A moment bootstrap for the Hubbard model on the Lieb lattice at n = 1

Spin-½ electrons move on an infinite two-dimensional lattice with sites A, B and C in each cell. Each cell's bonds, with the far end's cell offset in brackets, are A–B, A–C, B–A(1,0), C–A(0,1). Coordination numbers are 4 for A, and 2 for B and C.

  H = −Σ_bonds t T_ij + Σ_sites (U/2) q_i²,

with T_ij = Σ_σ (c†_iσ c_jσ + h.c.) and q_i = n_i − 1. Here t = 1 and U = 2. There is n = 1 electron per site, and e is the ground-state energy per site. Which families of operators raise the lower bound on e most?

Bounds on e are rounded outwards (lower ones down, upper ones up). Gaps and percentages come from the rounded bounds.

For any operators O_a, the matrix ⟨O_a† O_b⟩ is positive semidefinite. The expectation values (moments) of a ground state averaged over the symmetries of H, particle–hole included, obey this. So the least energy of all symmetric moments that do, and that have the given density, is a lower bound, which a sum of squares certifies. Sites are named by position, so B10 is site B of cell (1,0). The equations of motion
  [c↑(A11), H] = −[c↑(B01) + c↑(C10) + c↑(B11) + c↑(C11)] + 2(n↓(A11) − ½) c↑(A11),
  [c↑(B00), H] = −[c↑(A00) + c↑(A10)] + 2(n↓(B00) − ½) c↑(B00)
suggest which O to try.

Positive density matrices on single bonds, kept throughout, give e ≥ −2.2132. At that optimum the amplitudes g = ⟨c†_i↑ c_j↑⟩ around site A have Σg² = 4 × 0.4914² ≈ 0.966, above Pauli's limit ⟨n↑⟩(1 − ⟨n↑⟩) = 0.500 × 0.500 ≈ 0.250. Operators are taken from windows: those of radius 0 to 3, counted in bonds, around the sites A00 B00 hold 2, 6, 12 and 24 sites. Taking as O every c_i and c†_i in the largest window gives −1.2258. That optimum has Σg² = 4 × 0.2415² ≈ 0.233. The site is empty, spin up, spin down or doubly occupied with probabilities 0.031, 0.469, 0.469 and 0.031, for which Cauchy–Schwarz allows 0.469(√0.031 + √0.031)² ≈ 0.058, so no state has these moments. Adding b_iσ = (2n_i,−σ − 1)c_iσ gives −1.0017. With windows of radius 0, 1, 2 and 3 this bound is −2.2132, −1.0601, −1.0175 and −1.0017.

Upper bounds come from trial states. Uncorrelated sites, filled at random so as to minimize just the on-site terms, have energy 0. A Hartree–Fock state (local spins up to 0.31, a net spin of 0.17 per site) gives e ≤ −0.8831. Separate strips holding 15/16 of the bonds, in matrix-product states of bond dimension 50, give e ≤ −0.7445. A gap is the distance from a lower bound to −0.8831, relative to the energy 0.8831 gained over the uncorrelated sites.

Each round now tries every remaining family and keeps the best. One-site operators fill the window of radius 3, and the others that of radius 2, which has 11 bonds. Here a pair i, j is a bond; l is two bonds from i; S is the spin. Adjoints and all spin components are included. The 4-site ρ is the density matrix of the sites B01 C10 A11 B11. A ground state also has ⟨[H, O]⟩ = 0, which is tried for number-conserving O of low degree whose equation needs no new moments. Each entry is the rise of the rounded lower bound, in percent of the distance 0.1186 from −1.0017 to the upper bound, and 0 stands for anything under 0.05.
family | new moments at first | round 1 | round 2 | round 3 | round 4 | round 5 | round 6
{n_i, n_i², S_i, c†_i c_j} | 170 | 0 | 0 | 0 | 0.1 | 0 | 0
{c_i c_i, c_i c_j} | 58 | 0 | 0 | 0 | 0 | 0 | 0
q_i c_j | 88 | 7.0 | 0.1 | 0.3 | 0.3 | 0.3 | kept
S_i c_j | 108 | 46.2 | kept | kept | kept | kept | kept
c†_i c_j c_j | 88 | 2.7 | 0.1 | 0.1 | 0.3 | kept | kept
S_i S_j | 45 | 0 | 0 | 0 | 0 | 0 | 0
S_i b_j | 108 | 7.3 | 1.9 | 2.6 | kept | kept | kept
q_i b_j | 88 | 7.1 | 0.4 | 0.7 | 0.1 | 0.1 | 0.5
c†_i c_l | 122 | 0 | 0 | 0 | 0 | 0 | 0
S_i c_l | 210 | 29.1 | 3.7 | kept | kept | kept | kept
S_i S_l | 88 | 0 | 0 | 0 | 0 | 0 | 0
4-site ρ | 244 | 1.0 | 1.9 | 0 | 0.3 | 0.3 | 0.3
⟨[H, O]⟩ = 0 | 0 | 0 | 0 | 0.1 | 0.3 | 0.2 | 0.5
Most of what S_i c_l offered in round 1 is also supplied by S_i c_j. Most of what q_i c_j offered in round 1 is also supplied by S_i c_j.

In the ladder each row adds to those above it. The last columns are some uncertified means at one optimum. Sums and limits use their unrounded values.
added | moments | largest matrix | seconds for this solve alone | lower bound | gap | q_i² on A | q_i² on B and C | T_ij | S_i·S_j | Σg² | its Cauchy–Schwarz limit
bonds only | 8 | 4 | <0.1 | −2.2132 | 151% | 0.408 | 0.408 | 1.966 | −0.444 | 0.966 | 0.242
c_i | 17 | 24 | <0.1 | −1.2258 | 39% | 0.062 | 0.062 | 0.966 | −0.703 | 0.233 | 0.058
b_i | 45 | 48 | <0.1 | −1.0017 | 13% | 0.372 | 0.182 | 0.935 | −0.372 | 0.219 | 0.234
S_i c_j | 153 | 70 | 0.1 | −0.9469 | 7.2% | 0.381 | 0.240 | 0.926 | −0.159 | 0.214 | 0.236
S_i c_l | 475 | 102 | 0.5 | −0.9425 | 6.7% | 0.391 | 0.249 | 0.929 | −0.140 | 0.216 | 0.238
S_i b_j | 779 | 124 | 1 | −0.9394 | 6.4% | 0.398 | 0.253 | 0.931 | −0.141 | 0.217 | 0.240
c†_i c_j c_j | 1008 | 146 | 2 | −0.9390 | 6.3% | 0.399 | 0.254 | 0.931 | −0.141 | 0.217 | 0.240
q_i c_j | 1271 | 168 | 3 | −0.9386 | 6.3% | 0.399 | 0.254 | 0.931 | −0.141 | 0.216 | 0.240
⟨[H, O]⟩ = 0 | 1271 | 168 | 2 | −0.9380 | 6.2% | 0.408 | 0.254 | 0.932 | −0.141 | 0.217 | 0.242
A spin with four neighbours has Σ_j S_i·S_j ≥ −1.5. In the row 'b_i', site A holds a spin with probability 0.628, which allows −0.942, yet the sum is −1.487. The later rows respect this to 0.01 at that site.

From the bound −0.9380 after round 6, leaving out c_i costs 0.0872; b_i costs 0.0525; S_i c_j costs 0.0117; S_i c_l costs 0.0054; S_i b_j costs 0.0020; c†_i c_j c_j costs 0.0009; q_i c_j costs 0.0008; ⟨[H, O]⟩ = 0 costs 0.0006.

The gap 0.0549 of the best bound splits among the terms of H by the difference of their uncertified means:
term | coefficient per site | mean in the bound | in the best trial state | part of the gap
q_i² on A | 1/3 | 0.408 | 0.469 | 0.020
q_i² on B and C | 2/3 | 0.254 | 0.305 | 0.034
T_ij | −4/3 | 0.9324 | 0.9318 | 0.001

Result: −0.9380 ≤ e ≤ −0.8831, a gap of 6.2%.